Two-electron density-matrix bounds for RuO₄, (10e, 11o)

The model geometry is Td, with these bond lengths in Å: each Ru–O 1.71. H is the Coulomb Hamiltonian of 10 electrons in the 11 natural orbitals of a ¹A₁ CASSCF/def2-SVP (core potential on Ru) solution, with 19 inner orbitals (8 a₁, 1 a₂, 5 b₁, 5 b₂) kept full. This finite model is defined by its integrals in double precision, and its lower bounds say nothing about the continuum.

Orbitals (C2v labels; main atomic weights; outer means beyond the valence shells):
1 (a₁): π(Ru–O2, Ru–O3); O2/O3 2p 75%, Ru 4d 21%
2 (a₁): σ(Ru–O2, Ru–O3); O2/O3 2p 68%, Ru 4d 26%
3 (b₁): σ(Ru–O2, Ru–O3); O2/O3 2p 70%, Ru 4d 27%
4 (a₂): π(Ru–O2, Ru–O3); O2/O3 2p 58%, Ru 4d 31%
5 (b₂): nonbonding; O2/O3 2p 87%
6 (a₂): π*(Ru–O); O2/O3 2p 41%, Ru 4d 41%
7 (a₁): π*(Ru–O2, Ru–O3); Ru 4d 42%, O2/O3 2p 38%
8 (b₁): σ*(Ru–O2, Ru–O3); Ru 4d 42%, O2/O3 2p 39%
9 (b₂): σ*(Ru–O1, Ru–O4); Ru 4d 31%, O1/O4 2p 28%, non-valence 28%
10 (a₁): π*(Ru–O1, Ru–O4); Ru 4d 33%, O1/O4 2p 25%, non-valence 26%
11 (a₁): outer O2/O3 p

The determinant Φ with occupations |22222000000⟩ lies at −392.8643 hartree. E is H's lowest singlet eigenvalue, in millihartree (mEh) from there, and −E will be called the correlation energy. How closely does each positivity condition bound E, and what does it forbid?

Energy bounds are rounded outwards (lower ones down, upper ones up). The gaps and percentages that follow come from the printed numbers, and are rounded down where marked ≥.

⟨H⟩ is linear in the one- and two-electron density matrices (the moments), so its minimum under conditions that every state obeys is a lower bound, here certified in interval arithmetic. The minimizing moments are called the optimum. With annihilators a, occupations n = a†a and their total N, ⟨B†B⟩ ≥ 0 for any linear combination B of monomials aa (D), a†a† (Q) or a†a (G). For aaa (T1) or a†aa (T2), the three-electron terms cancel in ⟨B†B + BB†⟩ ≥ 0. The moments are spin-invariant, and obey the sum rules ⟨X(N − 10)⟩ = ⟨XS_z⟩ = 0 for X = 1 or a†a. So the 10 electrons form 15 singlet and 30 triplet pairs, and the 12 holes 21 and 45. The 1,045 distinct moments fill blocks of these sizes.
operators | A₁ | A₂ | B₁ | B₂
D, Q, spin 0 | 24 | 14 | 14 | 14
D, Q, spin 1 | 13 | 14 | 14 | 14
G, spin 0 | 37 | 28 | 28 | 28
G, spin 1 | 37 | 28 | 28 | 28
T1, spin 1/2 | 116 | 108 | 108 | 108
T1, spin 3/2 | 33 | 44 | 44 | 44
T2, spin 1/2 | 353 | 326 | 326 | 326
T2, spin 3/2 | 149 | 152 | 152 | 152

H couples Φ by V = 160 mEh to a function with occupations |22211100100⟩ that lies Δ = 995 above it, so those two alone reach about Δ/2 − √(V² + Δ²/4) = −25. Full CI (15,456 ¹A₁ functions) gives a state Ψ with the leading weights |22222000000⟩ 0.816, |22211100100⟩ 0.016, |22220200000⟩ 0.015, |22121110000⟩ 0.014, |22202200000⟩ 0.013, |21122011000⟩ 0.012 and occupations 1.956, 1.923, 1.914, 1.906, 1.893, 0.153, 0.097, 0.084, 0.048, 0.025, 0.002. Ψ proves E ≤ −282.61 and is numerically exact, so a lower bound's gap to that is its own slack. Among cheaper upper bounds, CISD (139 functions) gives −236, CISDT (895 functions) gives −248 and CISDTQ (3,463 functions) gives −277.2.

In the ladder, Pauli caps each spin orbital at one electron. An eigenvalue is the least value of a condition's mean square over B with coefficients of norm 1, and the last column has those below −10⁻⁵ of the next two conditions, at each optimum.
conditions | E ≥ | gap | gap over −E | seconds | eigenvalues
D | −10075 | 9792.39 | 3465% | 0.4 | Q −4.0, G −20
D+Pauli | −8398 | 8115.39 | 2872% | 0.5 | Q −1.0, G −8.0
DQ | −2587 | 2304.39 | 815% | 0.5 | G −3.7, T1 −0.50
DG | −318.2 | 35.59 | 13% | 0.7 | Q −0.068, T1 −0.068
DQG | −310.7 | 28.09 | 9.9% | 0.7 | T1 −0.016, T2 −0.024
DQG+T1 | −301.52 | 18.91 | 6.7% | 1.9 | T2 −0.0081
DQG+T2 | −285.77 | 3.16 | 1.1% | 17 | –
DQG+T1+T2 | −285.77 | 3.16 | 1.1% | 18 | –

D alone lets orbital 3 [σ(Ru–O2, Ru–O3)] hold 3.69 electrons, and Pauli closes 17% of the D gap.

The D+Pauli optimum violates Q, for example on orbital 2 [σ(Ru–O2, Ru–O3)]. For B = a†₂↑a†₂↓, B†B = (1−n₂↑)(1−n₂↓) = 1 − n₂↑ − n₂↓ + n₂↑n₂↓ has the mean 0.011 in Ψ, but −0.695 in that optimum. In all, Q closes 72% of the D+Pauli gap. Imposing this inequality alone gains next to nothing.

The DQ optimum violates G, for example on orbitals 3 [σ(Ru–O2, Ru–O3)], 5 [nonbonding], 8 [σ*(Ru–O2, Ru–O3)] and 9 [σ*(Ru–O1, Ru–O4)]. Take B₁ = a†₉↑a₃↓ and B₂ = a†₅↑a₈↓.
rounded mean of | Ψ | DQ
B₁†B₁ = n₃↓(1−n₉↑) = n₃↓ − n₃↓n₉↑ | 0.936 | −0.259
B₂†B₂ = (1−n₅↑)n₈↓ = n₈↓ − n₅↑n₈↓ | 0.008 | −0.331
B₁†B₂ = a†₃↓a₉↑a†₅↑a₈↓ = −a†₃↓a†₅↑a₉↑a₈↓ | −0.035 | −0.829
The last column's −0.331 for B₂ is already impossible, and the cross term makes it worse. For B = B₁ + B₂, ⟨B†B⟩ = −0.259 − 0.331 − 2×0.829 = −2.248, against 0.874 in Ψ. In all, G closes 99% of the DQ gap. Imposing this 2×2 block alone gives E ≥ −2577, or 0.4% of the gain from G. All of G on these 4 orbitals gives E ≥ −2572, or 0.7% of that gain.

The DG optimum violates Q, for example on orbitals 4 [π(Ru–O2, Ru–O3)], 5 [nonbonding] and 6 [π*(Ru–O)]. Take B₁ = a†₆↑a†₆↓, B₂ = a†₄↑a†₄↓ and B₃ = a†₅↑a†₅↓.
rounded mean of | Ψ | DG
B₁†B₁ = (1−n₆↑)(1−n₆↓) = 1 − n₆↑ − n₆↓ + n₆↑n₆↓ | 0.885 | 0.879
B₂†B₂ = (1−n₄↑)(1−n₄↓) = 1 − n₄↑ − n₄↓ + n₄↑n₄↓ | 0.018 | 0.040
B₃†B₃ = (1−n₅↑)(1−n₅↓) = 1 − n₅↑ − n₅↓ + n₅↑n₅↓ | 0.022 | 0.028
B₁†B₂ = a₆↓a₆↑a†₄↑a†₄↓ = a†₄↑a†₄↓a₆↓a₆↑ | −0.116 | −0.152
B₁†B₃ = a₆↓a₆↑a†₅↑a†₅↓ = a†₅↑a†₅↓a₆↓a₆↑ | −0.119 | −0.142
B₂†B₃ = a₄↓a₄↑a†₅↑a†₅↓ = a†₅↑a†₅↓a₄↓a₄↑ | 0.017 | −0.012
For B = B₁ + 3B₂ + 3B₃, the last column gives ⟨B†B⟩ = 0.879 + 9×0.040 + 9×0.028 − 6×0.152 − 6×0.142 − 18×0.012 = −0.489, against 0.141 in Ψ. In all, Q closes 21% of the DG gap. Imposing this 3×3 block alone gains next to nothing. All of Q on these 3 orbitals gains next to nothing.

The DQG optimum violates T1, for example on orbitals 1 [π(Ru–O2, Ru–O3)], 2 [σ(Ru–O2, Ru–O3)], 8 [σ*(Ru–O2, Ru–O3)] and 10 [π*(Ru–O1, Ru–O4)]. Take B₁ = a₁₀↑a₈↑a₂↑ and B₂ = a₁₀↑a₈↑a₁↑ (braces are anticommutators).
rounded mean of | Ψ | DQG
{B₁†, B₁} = n₂↑n₈↑n₁₀↑ + (1−n₂↑)(1−n₈↑)(1−n₁₀↑) = 1 − n₂↑ − n₈↑ − n₁₀↑ + n₂↑n₈↑ + n₂↑n₁₀↑ + n₈↑n₁₀↑ | 0.0179 | 0.0223
{B₂†, B₂} = n₁↑n₈↑n₁₀↑ + (1−n₁↑)(1−n₈↑)(1−n₁₀↑) | 0.0074 | 0.0071
{B₁†, B₂} = [n₈↑n₁₀↑ − (1−n₈↑)(1−n₁₀↑)]a†₂↑a₁↑ = −(1 − n₈↑ − n₁₀↑)a†₂↑a₁↑ | −0.0104 | −0.0177
In the last column the cross term's size exceeds the Cauchy–Schwarz limit √(0.0223×0.0071) = 0.0126. For B = B₁ + B₂, ⟨B†B + BB†⟩ = 0.0223 + 0.0071 − 2×0.0177 = −0.0060, against 0.0045 in Ψ. In all, T1 closes 33% of the DQG gap. Imposing this 2×2 block alone gives E ≥ −310.5, or 2.2% of the gain from T1. All of T1 on these 4 orbitals gives E ≥ −310.5, or 2.2% of that gain.

The DQG optimum violates T2, for example on orbitals 1 [π(Ru–O2, Ru–O3)], 6 [π*(Ru–O)], 7 [π*(Ru–O2, Ru–O3)] and 10 [π*(Ru–O1, Ru–O4)]. Take B₁ = a†₆↓a₇↑a₁↑ and B₂ = a†₆↓a₁₀↑a₁↑.
rounded mean of | Ψ | DQG
{B₁†, B₁} = n₁↑(1−n₆↓)n₇↑ + (1−n₁↑)n₆↓(1−n₇↑) = n₆↓ − n₁↑n₆↓ + n₁↑n₇↑ − n₆↓n₇↑ | 0.0288 | 0.0230
{B₂†, B₂} = n₁↑(1−n₆↓)n₁₀↑ + (1−n₁↑)n₆↓(1−n₁₀↑) | 0.0059 | 0.0051
{B₁†, B₂} = [n₁↑(1−n₆↓) − (1−n₁↑)n₆↓]a†₇↑a₁₀↑ = (n₁↑ − n₆↓)a†₇↑a₁₀↑ | −0.0077 | −0.0134
In the last column the cross term's size exceeds the Cauchy–Schwarz limit √(0.0230×0.0051) = 0.0108. For B = B₁ + 2B₂, ⟨B†B + BB†⟩ = 0.0230 + 4×0.0051 − 4×0.0134 = −0.0102, against 0.0216 in Ψ. In all, T2 closes 89% of the DQG gap. Imposing this 2×2 block alone gains next to nothing. All of T2 on these 4 orbitals gains next to nothing.

The DQG+T1 optimum violates T2, for example on orbitals 1 [π(Ru–O2, Ru–O3)], 2 [σ(Ru–O2, Ru–O3)] and 11 [outer O2/O3 p]. Take B₁ = a†₁₁↓a₁₁↑a₁↑ and B₂ = a†₁₁↓a₁₁↑a₂↑.
rounded mean of | Ψ | DQG+T1
{B₁†, B₁} = n₁↑n₁₁↑(1−n₁₁↓) + (1−n₁↑)(1−n₁₁↑)n₁₁↓ = n₁₁↓ + n₁↑n₁₁↑ − n₁↑n₁₁↓ − n₁₁↑n₁₁↓ | 0.00063 | 0.00033
{B₂†, B₂} = n₂↑n₁₁↑(1−n₁₁↓) + (1−n₂↑)(1−n₁₁↑)n₁₁↓ | 0.00058 | 0.00014
{B₁†, B₂} = [n₁₁↑(1−n₁₁↓) − (1−n₁₁↑)n₁₁↓]a†₁↑a₂↑ = (n₁₁↑ − n₁₁↓)a†₁↑a₂↑ | 0.00009 | 0.00049
In the last column the cross term's size exceeds the Cauchy–Schwarz limit √(0.00033×0.00014) = 0.00021. For B = B₁ − B₂, ⟨B†B + BB†⟩ = 0.00033 + 0.00014 − 2×0.00049 = −0.00051, against 0.00103 in Ψ. In all, T2 closes 83% of the DQG+T1 gap. Imposing this 2×2 block alone gives E ≥ −301.50, or 0.1% of the gain from T2. All of T2 on these 3 orbitals gives E ≥ −301.47, or 0.3% of that gain.

The optima's moments, here and above, are uncertified. In this selection, n with no arrow counts both spins, and S is an orbital's spin.
rounded mean of | Ψ | DQG+T1+T2 | DQG+T1 | DQG | DQ
n₁ | 1.956 | 1.955 | 1.948 | 1.950 | 0.981
n₂ | 1.923 | 1.919 | 1.910 | 1.910 | 0.999
n₃ | 1.914 | 1.910 | 1.899 | 1.898 | 1.000
n₄ | 1.906 | 1.903 | 1.890 | 1.881 | 1.000
n₅ | 1.893 | 1.889 | 1.875 | 1.869 | 0.956
n₆ | 0.153 | 0.157 | 0.176 | 0.180 | 1.000
n₇ | 0.097 | 0.102 | 0.120 | 0.120 | 0.984
n₈ | 0.084 | 0.088 | 0.096 | 0.097 | 1.000
n₉ | 0.048 | 0.050 | 0.052 | 0.054 | 0.795
n₁₀ | 0.025 | 0.026 | 0.030 | 0.035 | 0.989
n₁₁ | 0.002 | 0.002 | 0.004 | 0.005 | 0.297
a†₆↑a†₆↓a₅↓a₅↑ | −0.119 | −0.119 | −0.130 | −0.132 | 0.094
a†₆↑a†₆↓a₄↓a₄↑ | −0.116 | −0.118 | −0.132 | −0.143 | −0.161
a†₈↑a†₈↓a₃↓a₃↑ | −0.071 | −0.074 | −0.084 | −0.093 | 0.061
S₅·S₆ | −0.021 | −0.021 | −0.023 | −0.026 | 0.016
S₄·S₆ | −0.019 | −0.017 | −0.017 | −0.013 | 0.161

So −285.77 ≤ E ≤ −282.61. CISD provably holds at least 236/310.7 ≥ 75.9% of the correlation energy by DQG, and 236/285.77 ≥ 82.5% by DQG+T1+T2.